Raising a lower bound with dressed operators: four empty orbitals and two lone pairs of Be₅ as a trigonal bipyramid with edges of 2.60 Å

Be₅, as a trigonal bipyramid (apexes last) with edges of 2.60 Å. We keep 4 electrons in 6 localized RHF/6-31G orbitals, and freeze the other 16. Filled in the mean field: 1 = s(Be4), 2 = s(Be5). Empty: 3 = pz(Be4), 4 = px(Be5), 5 = pz(Be5), 6 = py(Be5).

Let a_p and b_p remove an up and a down electron from orbital p, and E_pq = a_p†a_q + b_p†b_q. Then H = Σ h_pq E_pq + ½ Σ (pq|rs) (E_pq E_rs − δ_qr E_ps) is defined by these rounded integrals, with h_pq = h_qp and (pq|rs) = (qp|rs) = (rs|pq). Any others are set to zero. That can drop small repulsion integrals, apart from their mean field, which we add to h. With that and the rounding, this H is only a model of the active space. Energies are in millihartree.
h11 = −887, h22 = −887, h33 = −693, h44 = −693, h55 = −693, h66 = −671, h12 = 61, h16 = 25, h26 = −50, h35 = 25
(11|11) = 312, (11|22) = 147, (11|33) = 327, (11|44) = 135, (11|55) = 135, (11|66) = 153, (22|22) = 312, (22|33) = 135, (22|44) = 327, (22|55) = 327, (22|66) = 324, (33|33) = 371, (33|44) = 122, (33|55) = 123, (33|66) = 140, (44|44) = 371, (44|55) = 332, (44|66) = 331, (55|55) = 371, (55|66) = 331, (66|66) = 372
(12|12) = 10, (13|13) = 63, (16|16) = 18, (24|24) = 63, (25|25) = 63, (26|26) = 57, (36|36) = 4, (45|45) = 19, (46|46) = 19, (56|56) = 19
(11|12) = −2, (11|16) = 35, (11|26) = 22, (11|35) = −3, (22|12) = −2, (22|16) = −37, (22|26) = 6, (22|35) = −3, (33|13) = −3, (33|16) = 41, (33|26) = 22, (33|35) = −3, (44|16) = −41, (44|25) = 3, (44|26) = 8, (44|35) = −3, (55|16) = −41, (55|25) = −3, (55|26) = 8, (55|35) = −3, (66|12) = −6, (66|16) = −45, (66|26) = 21, (66|35) = −2
(12|26) = −15, (13|15) = −3, (13|23) = 4, (13|25) = 4, (13|36) = 15, (13|56) = 2, (14|24) = 4, (14|46) = −3, (15|25) = 4, (15|56) = −3, (16|26) = 3, (23|25) = −3, (24|45) = 3, (24|46) = 4, (25|56) = 4

E₀ is the lowest energy of this finite-basis H for 4 electrons with total spin 0. ⟨H⟩ is linear in the moments γ_pq = ⟨E_pq⟩ and Γ(pq|rs) = ⟨E_pq E_rs⟩ − δ_qr γ_ps, the spin-free one- and two-electron reduced density matrices (RDMs). As H is real, we can take the state to be real, with γ_pq = γ_qp and Γ(pq|rs) = Γ(rs|pq) = Γ(qp|sr). Minimizing ⟨H⟩ over all values of the moments that meet a chosen set of necessary conditions is a semidefinite program, and gives a lower bound (the variational 2-RDM method, or bootstrap).

Our operators are the excitations E_pq, the triplet excitations M_pq = √6 b_p†a_q, the singlet pairs S_pq = b_q a_p + b_p a_q, the triplet pairs T_pq = √6 a_q a_p, the hole pairs S† and T†, and c_p = √2 a_p and c†. The square roots only clear fractions. Averaging a state over all directions of its spin leaves γ and Γ unchanged, so we always do so, for trial states too. Then γ and Γ determine the averages of our operators' products. Normal ordering gives
⟨M_pq†M_rs⟩ = 3δ_pr γ_qs − Γ(qp|rs) − 2Γ(qs|rp)
⟨S_pq†S_rs⟩ = Γ(pr|qs) + Γ(ps|qr)
For holes, add 2δ_pq w_rs + 2δ_rs w_pq − δ_ps w_rq − δ_rq w_ps to each Γ(pq|rs), where w = δ − γ.

The N-representability conditions that we impose are:
- Sum rules, two for the number of electrons and one for the total spin: Σ γ_pp = 4, Σ_r Γ(pq|rr) = 3γ_pq and Σ_r Γ(pr|rq) = 0.
- Box bounds: 0 ≤ γ_pp ≤ 2, 0 ≤ Γ(pp|qq) ≤ 4, and any other γ is within ±1 and Γ within ±2.
- ⟨A†A⟩ ≥ 0 for each single operator A above.
- The square O†O has ⟨O†O⟩ ≥ 0 for every real combination O of the operators in a chosen basis, so that their moment matrix ⟨A†B⟩ is positive semidefinite. It has a block for each type of operator, and the constant 1 counts as type E. Complete blocks give the P (S, T), Q (S†, T†) and G (E, M) conditions.

This H is small enough to diagonalize, so we do that first. To make a trial state, we take the main kets of the exact lowest state, and optimize and round their amplitudes. This trial state, which we don't normalize, gives an upper bound. In its kets, pq creates the singlet pair a_p†b_q† + a_q†b_p†, and pp creates a_p†b_p†.
ψ = 200|11 22⟩ − 31|22 33⟩ − 27|11 44⟩ − 27|11 55⟩ − 20|11 66⟩ + 4|12 33⟩ + 4|12 44⟩ + 4|12 55⟩ + 4|33 44⟩ + 4|33 55⟩ − 3|22 66⟩ + 3|33 66⟩ + 2|11 26⟩ + 2|11 35⟩ + 2|12 66⟩ + 2|22 35⟩ + |15 23⟩ − |16 33⟩
Its energy is U ≈ −2389.587, and its correlation energy, counted from its first ket, is 34. The orbitals hold 1.95, 1.91, 0.05, 0.04, 0.04 and 0.02 electrons, each rounded separately. By the gap we mean U minus the lower bound, and by a gain or loss a rise or fall of the lower bound. We also solve with complete blocks beforehand, and use that bound and E₀ to judge our progress and decide when to stop.

We start with these operators in the basis:
Complete blocks: E, S, T, T†
The bound is then −2391.627.

The solver's cost grows with the size of the moment matrix, so here we add dressed operators: fixed combinations of up to 8 terms, each of which takes only one row. To find candidates, we take the matrix that each block would have if it were complete, as 1 − θ times its value at the minimizer plus θ times its value in ψ. We search it for small submatrices with a negative eigenvalue, and round the lowest eigenvectors of the most promising. There are three ways to use each: imposing only its own square, adding it to the basis as one operator, so that it can mix with the others in its block, and adding each of its terms separately. Each way includes the one before. At each step we try each candidate as one operator, and keep the one that gains most. Afterwards we compare the three ways for the winner and a random sample of the others. Choices are made before rounding, and ties or very near ties are broken arbitrarily. Gains, losses and computed bounds follow from the rounded gaps, so a very small gain or loss shows as zero. Moments, matrix entries, weights and other diagnostics are each rounded from unrounded values, so they can disagree in the last digits, or show as zero when small. Numbers are computed in floating point unless they are called proved. Proved bounds are rounded outwards, and the windows between them come from the printed numbers, as do percentages. By the minimizer we mean the optimal moments, taken near their analytic centre if they aren't unique.

The dual solution is a certificate: it writes ⟨H⟩ as the bound plus nonnegative terms, such as weighted squares. A term's slack is its value in ψ, so the slacks add up to the gap and show where the bound, or ψ, falls short. In a tight certificate, an operator's square can therefore have a large weight only if the operator nearly annihilates ψ. A certificate's split into squares isn't unique, so squares that we quote in different places can come from different splits. If a square averages to −v at the minimizer, forcing it up to zero should raise the bound by about kv²/2, where k is its stiffness. A new operator often gains more than that, since it allows other squares too. One extra solve gives the stiffness of every square: 1/k = gᵀ(∇²Φ)⁻¹g, where g is the gradient of that average with respect to the independent moments, and Φ = −μ Σ log det is the interior-point solver's barrier, summed over the blocks and scalar inequalities, at the central path's point with μ = gap/200.

Step 1. The gap is 2.040. We try 11 candidates, and show 5.
Slack in each block or other part of the certificate, leaving out any that rounds to zero: single operators 0.04, E 1.23, S 0.59, T 0.18.
Terms with most slack, taking at most one from each block: the square of E26 − 0.8 E33 − 0.78 E11 + 1.34 + … with weight 28 has 0.6; the square of S66 + 0.18 S44 + 0.15 S22 + 0.14 S26 + … with weight 79 has 0.30.
The off-diagonal moments that lower the minimizer's energy most, relative to ψ, are Γ(26|26) = −0.206 (−0.190 in ψ; coefficient 57 in ⟨H⟩, counting every term with this moment), Γ(25|25) = −0.269 (−0.257 in ψ; coefficient 63 in ⟨H⟩) and Γ(16|16) = −0.07 (−0.03 in ψ; coefficient 18 in ⟨H⟩).
The minimizer has Γ(11|11) = 1.937 (1.947 in ψ) and Γ(16|16) = −0.07 (−0.03 in ψ; coefficient 18 in ⟨H⟩). For A = S11†, B = S33† and C = S66†,
⟨A†A⟩ = 4 − 4γ11 + 2Γ(11|11) = 0.089
⟨A†B⟩ = 2Γ(13|13) = −0.619, ⟨B†B⟩ = 4 − 4γ33 + 2Γ(33|33) = 3.90
⟨A†C⟩ = 2Γ(16|16) = −0.14, ⟨B†C⟩ = 2Γ(36|36) = 0.02, ⟨C†C⟩ = 4 − 4γ66 + 2Γ(66|66) = 3.95
So O = A + 0.16B + 0.04C has ⟨O†O⟩ = −0.014, against 0.0039 in ψ.
θ | O | ⟨O†O⟩ | in ψ | k | kv²/2 | gain from its square | as one operator | as separate terms
0 | M12 − 0.9 M21 + 0.7 M11 − 0.6 M22 + 0.2 M16 | −0.10 | 0.25 | 14 | 0.070 | 0.060 | 0.060 | 0.101
0.7 | M25 + 0.9 M13 − 0.5 M15 − 0.14 M31 − 0.12 M52 | −0.051 | 0.0018 | 15 | 0.020 | 0.025 | 0.025 | 0.126
0 | S11† + 0.9 S22† + 0.1 S33† + 0.1 S44† + 0.1 S55† + 0.1 S66† | −0.17 | 0.026 | 25 | 0.36 | 0.220 | 0.220 | 0.281
0.7 | S11† + 0.8 S22† + 0.15 S33† + 0.1 S44† + 0.1 S55† + 0.1 S66† | −0.16 | 0.011 | 30 | 0.38 | 0.243 | 0.243 | 0.281
0 | S11† + 0.16 S33† + 0.04 S66† | −0.014 | 0.0039 | 790 | 0.077 | 0.089 | 0.089 | 0.091
We keep S11† + 0.8 S22† + 0.15 S33† + 0.1 S44† + 0.1 S55† + 0.1 S66†. To see why S22† and S55† go together, note that S22†|11 55⟩ = S55†|11 22⟩. These kets have amplitudes −27 and 200 in ψ, so they cancel in S22† + 0.14 S55†. Its square averages to 0.11 in ψ, against 0.18 for S22† alone.

Step 2. The gap is 1.797. We try 8 candidates, and show 6.
The minimizer has Γ(12|16) = −0.021 (0.000 in ψ; coefficient 0 in ⟨H⟩). For A = S11†, B = S26†, C = S33† and D = S66†,
⟨A†A⟩ = 4 − 4γ11 + 2Γ(11|11) = 0.092
⟨A†B⟩ = 2Γ(12|16) = −0.042, ⟨B†B⟩ = 2 − γ22 − γ66 + Γ(22|66) + Γ(26|62) = 0.08
⟨A†C⟩ = 2Γ(13|13) = −0.610, ⟨B†C⟩ = 2Γ(23|63) = 0.01, ⟨C†C⟩ = 4 − 4γ33 + 2Γ(33|33) = 3.90
⟨A†D⟩ = 2Γ(16|16) = −0.15, ⟨B†D⟩ = −2γ26 + 2Γ(26|66) = −0.05, ⟨C†D⟩ = 2Γ(36|36) = 0.02, ⟨D†D⟩ = 4 − 4γ66 + 2Γ(66|66) = 3.95
So O = A + 0.4B + 0.15C + 0.04D has ⟨O†O⟩ = −0.030, against 0.015 in ψ.
θ | O | ⟨O†O⟩ | in ψ | k | kv²/2 | gain from its square | as one operator | as separate terms
0.7 | M13 + M25 − 0.15 M31 − 0.13 M52 | −0.078 | 0.0014 | 11 | 0.033 | 0.029 | 0.029 | 0.052
0 | M33 − 0.8 M66 − 0.6 M26 + 0.1 M62 | −0.032 | 0.0079 | 240 | 0.12 | 0.068 | 0.068 | 0.123
0 | S11† + 0.4 S26† + 0.15 S33† + 0.04 S66† | −0.030 | 0.015 | 190 | 0.086 | 0.066 | 0.091 | 0.100
0 | S11† + 0.4 S26† + 0.15 S33† | −0.023 | 0.014 | 180 | 0.048 | 0.039 | 0.062 | 0.063
0.7 | S11† + 0.2 S26† + 0.15 S33† − 0.02 S35† + 0.02 S66† | −0.023 | 0.0034 | 390 | 0.10 | 0.084 | 0.100 | 0.123
0.7 | S11† + 0.2 S26† + 0.15 S33† + 0.02 S66† | −0.021 | 0.0041 | 400 | 0.088 | 0.073 | 0.084 | 0.100
We keep S11† + 0.2 S26† + 0.15 S33† − 0.02 S35† + 0.02 S66†. Note that S11†|22 33⟩ = S33†|11 22⟩. These kets have amplitudes −31 and 200 in ψ, so they cancel in S11† + 0.15 S33†. Its square averages to 0.0019 in ψ, against 0.095 for S11† alone.

Step 3. The gap is 1.697. We try 10 candidates, and show 5.
The minimizer has Γ(36|63) = −0.021 (0.000 in ψ; coefficient 4 in ⟨H⟩). For A = M33 and B = M66,
⟨A†A⟩ = 3γ33 − 3Γ(33|33) = 0.001
⟨A†B⟩ = −Γ(33|66) − 2Γ(36|63) = 0.015, ⟨B†B⟩ = 3γ66 − 3Γ(66|66) = 0
So O = A − B has ⟨O†O⟩ = −0.029, against 0.0021 in ψ.
θ | O | ⟨O†O⟩ | in ψ | k | kv²/2 | gain from its square | as one operator | as separate terms
0 | M33 − M66 | −0.029 | 0.0021 | 170 | 0.071 | 0.032 | 0.032 | 0.034
0 | M11 − 0.8 M22 − 0.4 M21 | −0.058 | 0.014 | 56 | 0.094 | 0.093 | 0.093 | 0.140
0.7 | M11 − 0.8 M22 − 0.5 M16 − 0.5 M33 + 0.4 M66 − 0.3 M21 + 0.1 M12 | −0.11 | 0.005 | 21 | 0.13 | 0.070 | 0.070 | 0.257
0 | M11 − 0.7 M22 − 0.5 M16 − 0.4 M21 | −0.083 | 0.015 | 51 | 0.18 | 0.141 | 0.141 | 0.226
0 | S22† − 0.9 S12† + 0.1 S44† + 0.1 S55† + 0.1 S66† | −0.036 | 0.013 | 100 | 0.065 | 0.057 | 0.062 | 0.104
We keep M11 − 0.7 M22 − 0.5 M16 − 0.4 M21. Since M16 takes an electron from the nearly empty py(Be5), it nearly annihilates ψ, and its square averages to only 0.0031 there.

Step 4. The gap is 1.556. We try 9 candidates, and show 5.
The minimizer has Γ(23|36) = −0.014 (0.000 in ψ; coefficient 0 in ⟨H⟩) and Γ(11|26) = 0.047 (0.033 in ψ; coefficient 44 in ⟨H⟩). For A = M26, B = M33, C = M11 and D = M62,
⟨A†A⟩ = 3γ66 − 2Γ(22|66) − Γ(26|62) = 0.073
⟨A†B⟩ = −2Γ(23|36) − Γ(26|33) = 0.028, ⟨B†B⟩ = 3γ33 − 3Γ(33|33) = 0.003
⟨A†C⟩ = −Γ(11|26) − 2Γ(12|61) = −0.023, ⟨B†C⟩ = −Γ(11|33) − 2Γ(13|31) = 0.000, ⟨C†C⟩ = 3γ11 − 3Γ(11|11) = 0.01
⟨A†D⟩ = −3Γ(26|26) = 0.62, ⟨B†D⟩ = −2Γ(23|36) − Γ(26|33) = 0.03, ⟨C†D⟩ = −Γ(11|26) − 2Γ(12|61) = −0.02, ⟨D†D⟩ = 3γ22 − 2Γ(22|66) − Γ(26|62) = 5.70
So O = A − 0.8B + 0.6C − 0.1D has ⟨O†O⟩ = −0.054, against 0.0050 in ψ.
θ | O | ⟨O†O⟩ | in ψ | k | kv²/2 | gain from its square | as one operator | as separate terms
0 | M25 + 0.9 M13 − 0.13 M31 − 0.1 M52 | −0.055 | 0.0067 | 15 | 0.023 | 0.027 | 0.027 | 0.067
0.7 | M25 + 0.9 M13 − 0.13 M31 − 0.13 M52 | −0.064 | 0.0014 | 13 | 0.027 | 0.032 | 0.032 | 0.067
0 | M26 − 0.8 M33 + 0.6 M11 − 0.1 M62 | −0.054 | 0.0050 | 51 | 0.074 | 0.057 | 0.065 | 0.088
0 | M25 − 0.5 M15 − 0.13 M52 | −0.017 | 0.0033 | 320 | 0.046 | 0.038 | 0.038 | 0.042
0.7 | S11† − S22† + 0.8 S12† + 0.17 S33† − 0.11 S44† − 0.11 S55† − 0.06 S66† | −0.044 | 0.010 | 36 | 0.035 | 0.026 | 0.036 | 0.084
We keep M26 − 0.8 M33 + 0.6 M11 − 0.1 M62. Note that M26|11 66⟩ = −M62|11 22⟩. These kets have amplitudes −20 and 200 in ψ, so they cancel in M26 − 0.1 M62. Its square averages to 0.00078 in ψ, against 0.058 for M26 alone.

Step 5. The gap is 1.491. We try 7 candidates, and show 4.
Slack by part: single operators 0.02, E 0.64, M 0.04, S 0.57, S† 0.07, T 0.15.
Terms with most slack: the square of S66 + 0.13 S22 + 0.11 S44 + 0.11 S26 + … with weight 70 has 0.22; the square of E26 − 0.21 E33 − 0.18 E12 + 0.39 + … with weight 76 has 0.22.
Off the diagonal, the energy is lowered most by Γ(16|16) = −0.07 (−0.03 in ψ; coefficient 18 in ⟨H⟩), Γ(26|26) = −0.204 (−0.190 in ψ; coefficient 57 in ⟨H⟩), Γ(25|25) = −0.268 (−0.257 in ψ; coefficient 63 in ⟨H⟩) and γ26 = 0.023 (0.017 in ψ; coefficient −100 in ⟨H⟩).
The minimizer has Γ(11|16) = −0.006 (0.000 in ψ; coefficient 70 in ⟨H⟩). For A = M11, B = M16 and C = M21,
⟨A†A⟩ = 3γ11 − 3Γ(11|11) = 0.0048
⟨A†B⟩ = 3γ16 − 3Γ(11|16) = 0.016, ⟨B†B⟩ = 3γ66 − 2Γ(11|66) − Γ(16|61) = 0.06
⟨A†C⟩ = −3Γ(11|12) = 0.042, ⟨B†C⟩ = −3Γ(12|16) = 0.01, ⟨C†C⟩ = 3γ11 − 2Γ(11|22) − Γ(12|21) = 0.22
So O = A − 0.2B − 0.2C has ⟨O†O⟩ = −0.0064, against 0.0039 in ψ.
θ | O | ⟨O†O⟩ | in ψ | k | kv²/2 | gain from its square | as one operator | as separate terms
0 | M25 + 0.9 M13 − 0.14 M52 − 0.1 M31 | −0.071 | 0.0088 | 16 | 0.040 | 0.040 | 0.040 | 0.072
0.7 | M25 + 0.9 M13 − 0.14 M31 − 0.13 M52 | −0.081 | 0.0015 | 13 | 0.043 | 0.045 | 0.045 | 0.072
0 | M11 − 0.2 M16 − 0.2 M21 | −0.0064 | 0.0039 | 1400 | 0.029 | 0.033 | 0.039 | 0.045
0 | S22† − 0.5 S12† + 0.13 S55† + 0.12 S44† + 0.1 S66† | −0.0061 | 0.011 | 210 | 0.004 | 0.004 | 0.005 | 0.049
We keep M25 + 0.9 M13 − 0.14 M31 − 0.13 M52. Note that M25|11 55⟩ = −M52|11 22⟩. These kets have amplitudes −27 and 200 in ψ, so they cancel in M25 − 0.14 M52. Its square averages to 0.0032 in ψ, against 0.11 for M25 alone.

Step 6. The gap is 1.446. We try 7 candidates, and show 5.
The minimizer has Γ(25|25) = −0.268 (−0.257 in ψ; coefficient 63 in ⟨H⟩) and Γ(12|55) = −0.014 (−0.010 in ψ; coefficient 0 in ⟨H⟩). For A = M25, B = M15 and C = M52,
⟨A†A⟩ = 3γ55 − 2Γ(22|55) − Γ(25|52) = 0.108
⟨A†B⟩ = −2Γ(12|55) − Γ(15|52) = 0.025, ⟨B†B⟩ = 3γ55 − 2Γ(11|55) − Γ(15|51) = 0.018
⟨A†C⟩ = −3Γ(25|25) = 0.803, ⟨B†C⟩ = −3Γ(15|25) = 0.07, ⟨C†C⟩ = 3γ22 − 2Γ(22|55) − Γ(25|52) = 5.69
So O = A − 0.5B − 0.13C has ⟨O†O⟩ = −0.016, against 0.0033 in ψ.
θ | O | ⟨O†O⟩ | in ψ | k | kv²/2 | gain from its square | as one operator | as separate terms
0 | M25 − 0.5 M15 − 0.13 M52 | −0.016 | 0.0033 | 270 | 0.035 | 0.029 | 0.037 | 0.037
0 | M11 − 0.2 M16 − 0.2 M21 | −0.0068 | 0.0039 | 1300 | 0.030 | 0.039 | 0.045 | 0.050
0.7 | M25 − 0.5 M15 − 0.13 M52 − 0.02 M51 | −0.018 | 0.0010 | 320 | 0.052 | 0.046 | 0.050 | 0.057
0 | M11 − 0.2 M16 − 0.2 M21 + 0.1 M12 | −0.0085 | 0.0020 | 1200 | 0.043 | 0.053 | 0.064 | 0.075
0 | S22† − 0.5 S12† + 0.13 S55† + 0.12 S44† + 0.1 S66† | −0.0074 | 0.011 | 190 | 0.005 | 0.006 | 0.006 | 0.052
We keep M11 − 0.2 M16 − 0.2 M21 + 0.1 M12. Since M12 puts an electron into the nearly full s(Be4), it nearly annihilates ψ, and its square averages to only 0.14 there.

Step 7. The gap is 1.382. We try 11 candidates, and show 6.
The minimizer has Γ(25|25) = −0.268 (−0.257 in ψ; coefficient 63 in ⟨H⟩) and Γ(12|55) = −0.0134 (−0.0102 in ψ; coefficient 0 in ⟨H⟩). For A = M25, B = M15 and C = M52,
⟨A†A⟩ = 3γ55 − 2Γ(22|55) − Γ(25|52) = 0.110
⟨A†B⟩ = −2Γ(12|55) − Γ(15|52) = 0.024, ⟨B†B⟩ = 3γ55 − 2Γ(11|55) − Γ(15|51) = 0.017
⟨A†C⟩ = −3Γ(25|25) = 0.804, ⟨B†C⟩ = −3Γ(15|25) = 0.07, ⟨C†C⟩ = 3γ22 − 2Γ(22|55) − Γ(25|52) = 5.70
So O = A − 0.5B − 0.13C has ⟨O†O⟩ = −0.013, against 0.0033 in ψ.
θ | O | ⟨O†O⟩ | in ψ | k | kv²/2 | gain from its square | as one operator | as separate terms
0 | M25 − 0.5 M15 − 0.13 M52 | −0.013 | 0.0033 | 260 | 0.022 | 0.019 | 0.025 | 0.033
0.7 | M25 − 0.5 M15 − 0.13 M52 − 0.02 M51 | −0.016 | 0.0010 | 310 | 0.040 | 0.032 | 0.034 | 0.060
0 | M25 − 0.5 M15 − 0.13 M52 + 0.1 M23 + 0.01 M32 | −0.014 | 0.0029 | 280 | 0.027 | 0.025 | 0.031 | 0.077
0 | M24 − 0.7 M14 − 0.13 M42 | −0.018 | 0.0035 | 190 | 0.031 | 0.036 | 0.036 | 0.036
0 | M25 − 0.6 M15 − 0.13 M52 | −0.014 | 0.0037 | 210 | 0.021 | 0.017 | 0.024 | 0.033
0.7 | S11† + 0.15 S33† − 0.03 S35† + 0.02 S66† | −0.0047 | 0.00077 | 4000 | 0.044 | 0.060 | 0.095 | 0.134
We keep S11† + 0.15 S33† − 0.03 S35† + 0.02 S66†.

Step 8. The gap is 1.287. We try 8 candidates, and show 5.
The minimizer has Γ(66|66) = 0.024 (0.020 in ψ). For A = M66 and B = M62,
⟨A†A⟩ = 3γ66 − 3Γ(66|66) = 0
⟨A†B⟩ = 3γ26 − 3Γ(26|66) = 0.075, ⟨B†B⟩ = 3γ22 − 2Γ(22|66) − Γ(26|62) = 5.70
So O = A − 0.01B has ⟨O†O⟩ = −0.00093, against 0.00016 in ψ.
θ | O | ⟨O†O⟩ | in ψ | k | kv²/2 | gain from its square | as one operator | as separate terms
0.7 | M25 − 0.5 M15 − 0.13 M52 − 0.02 M51 | −0.017 | 0.0010 | 300 | 0.043 | 0.033 | 0.036 | 0.038
0 | M24 − 0.7 M14 − 0.13 M42 | −0.017 | 0.0035 | 190 | 0.027 | 0.035 | 0.035 | 0.035
0 | M66 − 0.01 M62 | −0.00093 | 0.00016 | 37000 | 0.016 | 0.020 | 0.024 | 0.025
0 | S22† − 0.5 S12† + 0.13 S55† + 0.12 S44† + 0.1 S66† | −0.0079 | 0.011 | 190 | 0.006 | 0.005 | 0.005 | 0.051
0 | S22† − 0.5 S12† + 0.13 S55† + 0.12 S44† + 0.1 S66† − 0.02 S33† | −0.0093 | 0.012 | 190 | 0.008 | 0.007 | 0.007 | 0.060
We keep M25 − 0.5 M15 − 0.13 M52 − 0.02 M51.

Step 9. The gap is 1.251. We try 7 candidates, and show 5.
The minimizer has Γ(66|66) = 0.024 (0.020 in ψ). For A = M66 and B = M62,
⟨A†A⟩ = 3γ66 − 3Γ(66|66) = 0
⟨A†B⟩ = 3γ26 − 3Γ(26|66) = 0.075, ⟨B†B⟩ = 3γ22 − 2Γ(22|66) − Γ(26|62) = 5.70
So O = A − 0.01B has ⟨O†O⟩ = −0.00093, against 0.00016 in ψ.
θ | O | ⟨O†O⟩ | in ψ | k | kv²/2 | gain from its square | as one operator | as separate terms
0 | M66 − 0.01 M62 | −0.00093 | 0.00016 | 38000 | 0.016 | 0.020 | 0.022 | 0.022
0 | M24 − 0.6 M14 − 0.13 M42 | −0.017 | 0.0031 | 250 | 0.036 | 0.044 | 0.044 | 0.044
0.7 | M24 − 0.5 M14 − 0.13 M42 − 0.02 M41 | −0.016 | 0.0005 | 360 | 0.046 | 0.053 | 0.053 | 0.054
0.7 | M24 − 0.7 M14 − 0.12 M42 | −0.018 | 0.0031 | 210 | 0.034 | 0.043 | 0.043 | 0.044
0 | S11† + 0.2 S16† + 0.16 S33† + 0.1 S26† − 0.03 S35† + 0.03 S66† − 0.01 S55† | −0.0028 | 0.0052 | 9500 | 0.037 | 0.042 | 0.072 | 0.079
We keep S11† + 0.2 S16† + 0.16 S33† + 0.1 S26† − 0.03 S35† + 0.03 S66† − 0.01 S55†.

With 9 dressed operators, the bound is −2390.766 and the gap is 1.179. We stop here, because the gap meets our target of 1.218. We did try 7 more candidates, which would have gained up to 0.052, but we leave them out. The operators' squares alone would leave a gap of 1.252, and their separate terms (23 operators) would leave 1.110.
For comparison, a greedy search with up to 9 plain operators, which also adds many operators at once and prunes them, picks these, with the gap after each: S11†, S16†, S22†, S33† and S66† → 1.674; S26† → 1.625; M11 and M21 → 1.500; S35† → 1.381.

Completing every block, which gives all of P, Q and G, would leave a gap of 0.859. Adding the T1 and T2 conditions as well, ⟨O†O + OO†⟩ ≥ 0 for every cubic O, would leave 0.120.

The sum-of-squares certificate for the conditions that we chose, rounded to rational numbers and verified in exact arithmetic, proves E₀ ≥ −2390.767. These are some of its main squares:
weight | operator | slack
110 | E25 + 0.2 E56 + 0.14 E52 − 0.13 E65 + … | 0.05
100 | E11 + 0.98 E33 + 0.48 E16 − 1.89 + … | 0.16
74 | S66 + 0.13 S22 + 0.12 S55 + 0.08 S44 + … | 0.13
62 | S44 + 0.25 S55 + 0.18 S22 − 0.06 S26 + … | 0.05
60 | E24 + 0.19 E46 − 0.16 E14 − 0.14 E64 + … | 0.01
46 | S33 + 0.15 S11 + 0.1 S16 + 0.07 S35 + … | 0.01
Note that E25|11 55⟩ = E52|11 22⟩. These kets have amplitudes −27 and 200 in ψ, so they cancel in E25 + 0.14 E52. Its square averages to 0.0011 in ψ, against 0.036 for E25 alone.

With the trial state, we have proved −2390.767 ≤ E₀ ≤ −2389.586, a window of 1.181, or 3.5% of ψ's correlation energy. Our earlier diagonalization gave E₀ ≈ −2389.701, so the lower bound is off by 1.066 and the upper by 0.115.